A Schur complement for the quantum Fredrickson–Andersen model on a pentagon

The bonds ⟨ij⟩ are 1–2, 1–5, 2–3, 3–4, 4–5. Each site is 0 or 1 (excited, at energy δ), and at least one is excited. A site flips with amplitude −g times its number of excited neighbours. Enclose the lowest eigenvalue E₀ for
  (a) g = 1; δ = 6
  (b) g = 1; δ = 12
  (c) g = 1; δ = 8

Bounds, including intermediate ones, are rounded outwards (lower ones down, upper ones up). Percentages come from the rounded numbers as printed.

(a) No off-diagonal element is positive, so by Perron–Frobenius some ground state is nonnegative and has every symmetry. Up to the site permutations (1 2 3 4 5) and (1 2)(3 5), the amplitudes (with their weights) are ψ₁ on 10000 (5), ψ₂ on 11000 (5), ψ₃ on 10100 (5), ψ₄ on 11100 (5), ψ₅ on 11010 (5), ψ₆ on 11110 (5), ψ₇ on 11111 (1). The weight w counts the configurations that share an amplitude. H is symmetric for the squared norm Σ wψ², and ⟨H⟩ = Σ wψ(Hψ)/Σ wψ². On the amplitudes, H acts as
  (Hψ)₁ = 6ψ₁ − 2ψ₂
  (Hψ)₂ = −2ψ₁ + 12ψ₂ − 2ψ₄
  (Hψ)₃ = 12ψ₃ − 2ψ₄ − 2ψ₅
  (Hψ)₄ = −2ψ₂ − 2ψ₃ + 18ψ₄ − 2ψ₆
  (Hψ)₅ = −2ψ₃ + 18ψ₅ − 4ψ₆
  (Hψ)₆ = −2ψ₄ − 4ψ₅ + 24ψ₆ − 2ψ₇
  (Hψ)₇ = −10ψ₆ + 30ψ₇

Single out ψ₁, which has the lowest diagonal entry. Call its index a, and write Hₐₖ for the coefficient of ψₖ in (Hψ)ₐ. The block Q of the other amplitudes has no positive off-diagonal element. So for any positive vector u, it exceeds the diagonal matrix of the ratios dₖ = (Qu)ₖ/uₖ by a sum of squares. Eliminating those amplitudes then proves H ≥ E, if E is below every dₖ and Σₖ HₐₖHₖₐ/(dₖ − E) ≤ Hₐₐ − E. With u = (1, …, 1) the ratios are 10, 8, 12, 12, 16, 20, and E = 5.17 passes:
  4/(10 − 5.17) ≤ 0.8282 ≤ 6 − 5.17 = 0.83.

With u = (3, 1, 1, 1, 1, 1) the ratios are 34/3, 8, 8, 12, 16, 20, and E = 5.33 passes:
  4/(34/3 − 5.33) ≤ 0.6663 ≤ 6 − 5.33 = 0.67.

For an upper bound, ψ = (19, 6, 0, 1, 0, 0, 0) has Hψ = (102, 32, −2, 6, 0, −2, 0) and ⟨H⟩ = (9690 + 960 + 30)/(1805 + 180 + 5) = 1068/199 ≤ 5.3669. Second-order perturbation theory, Hₐₐ − Σₖ HₐₖHₖₐ/(Hₖₖ − Hₐₐ), gives 6 − 2/3 ≈ 5.333, within the bounds.

Hence 5.33 ≤ E₀ ≤ 5.3669, a gap of 5.8% of the trial energy's depth below the best unsymmetrized configuration (at 6). Numerically (uncertified) E₀ ≈ 5.3645, so the lower bound has 93% of the slack.

(b) Now
  (Hψ)₁ = 12ψ₁ − 2ψ₂
  (Hψ)₂ = −2ψ₁ + 24ψ₂ − 2ψ₄
  (Hψ)₃ = 24ψ₃ − 2ψ₄ − 2ψ₅
  (Hψ)₄ = −2ψ₂ − 2ψ₃ + 36ψ₄ − 2ψ₆
  (Hψ)₅ = −2ψ₃ + 36ψ₅ − 4ψ₆
  (Hψ)₆ = −2ψ₄ − 4ψ₅ + 48ψ₆ − 2ψ₇
  (Hψ)₇ = −10ψ₆ + 60ψ₇

Single out ψ₁. With u = (1, …, 1) the ratios are 22, 20, 30, 30, 40, 50, and E = 11.61 passes:
  4/(22 − 11.61) ≤ 0.3850 ≤ 12 − 11.61 = 0.39.

With u = (2, 1, 1, 1, 1, 1) the ratios are 23, 20, 28, 30, 40, 50, and E = 11.64 passes:
  4/(23 − 11.64) ≤ 0.3522 ≤ 12 − 11.64 = 0.36.

For an upper bound, ψ = (6, 1, 0, 0, 0, 0, 0) has Hψ = (70, 12, 0, −2, 0, 0, 0) and ⟨H⟩ = (2100 + 60)/(180 + 5) = 432/37 ≤ 11.6757. Second-order perturbation theory gives 12 − 1/3 ≈ 11.667, within the bounds.

Hence 11.64 ≤ E₀ ≤ 11.6757, a gap of 11% of the trial energy's depth below the best unsymmetrized configuration (at 12). Numerically E₀ ≈ 11.6711, so the lower bound has 87% of the slack.

(c) Now
  (Hψ)₁ = 8ψ₁ − 2ψ₂
  (Hψ)₂ = −2ψ₁ + 16ψ₂ − 2ψ₄
  (Hψ)₃ = 16ψ₃ − 2ψ₄ − 2ψ₅
  (Hψ)₄ = −2ψ₂ − 2ψ₃ + 24ψ₄ − 2ψ₆
  (Hψ)₅ = −2ψ₃ + 24ψ₅ − 4ψ₆
  (Hψ)₆ = −2ψ₄ − 4ψ₅ + 32ψ₆ − 2ψ₇
  (Hψ)₇ = −10ψ₆ + 40ψ₇

Single out ψ₁. With u = (1, …, 1) the ratios are 14, 12, 18, 18, 24, 30, and E = 7.39 passes:
  4/(14 − 7.39) ≤ 0.6052 ≤ 8 − 7.39 = 0.61.

With u = (3, 1, 1, 1, 1, 1) the ratios are 46/3, 12, 14, 18, 24, 30, and E = 7.49 passes:
  4/(46/3 − 7.49) ≤ 0.5100 ≤ 8 − 7.49 = 0.51.

For an upper bound, ψ = (28, 7, 0, 1, 0, 0, 0) has Hψ = (210, 54, −2, 10, 0, −2, 0) and ⟨H⟩ = (29400 + 1890 + 50)/(3920 + 245 + 5) = 3134/417 ≤ 7.5156. Second-order perturbation theory gives 8 − 1/2 = 7.5, within the bounds.

Hence 7.49 ≤ E₀ ≤ 7.5156, a gap of 5.3% of the trial energy's depth below the best unsymmetrized configuration (at 8). Numerically E₀ ≈ 7.5141, so the lower bound has 94% of the slack.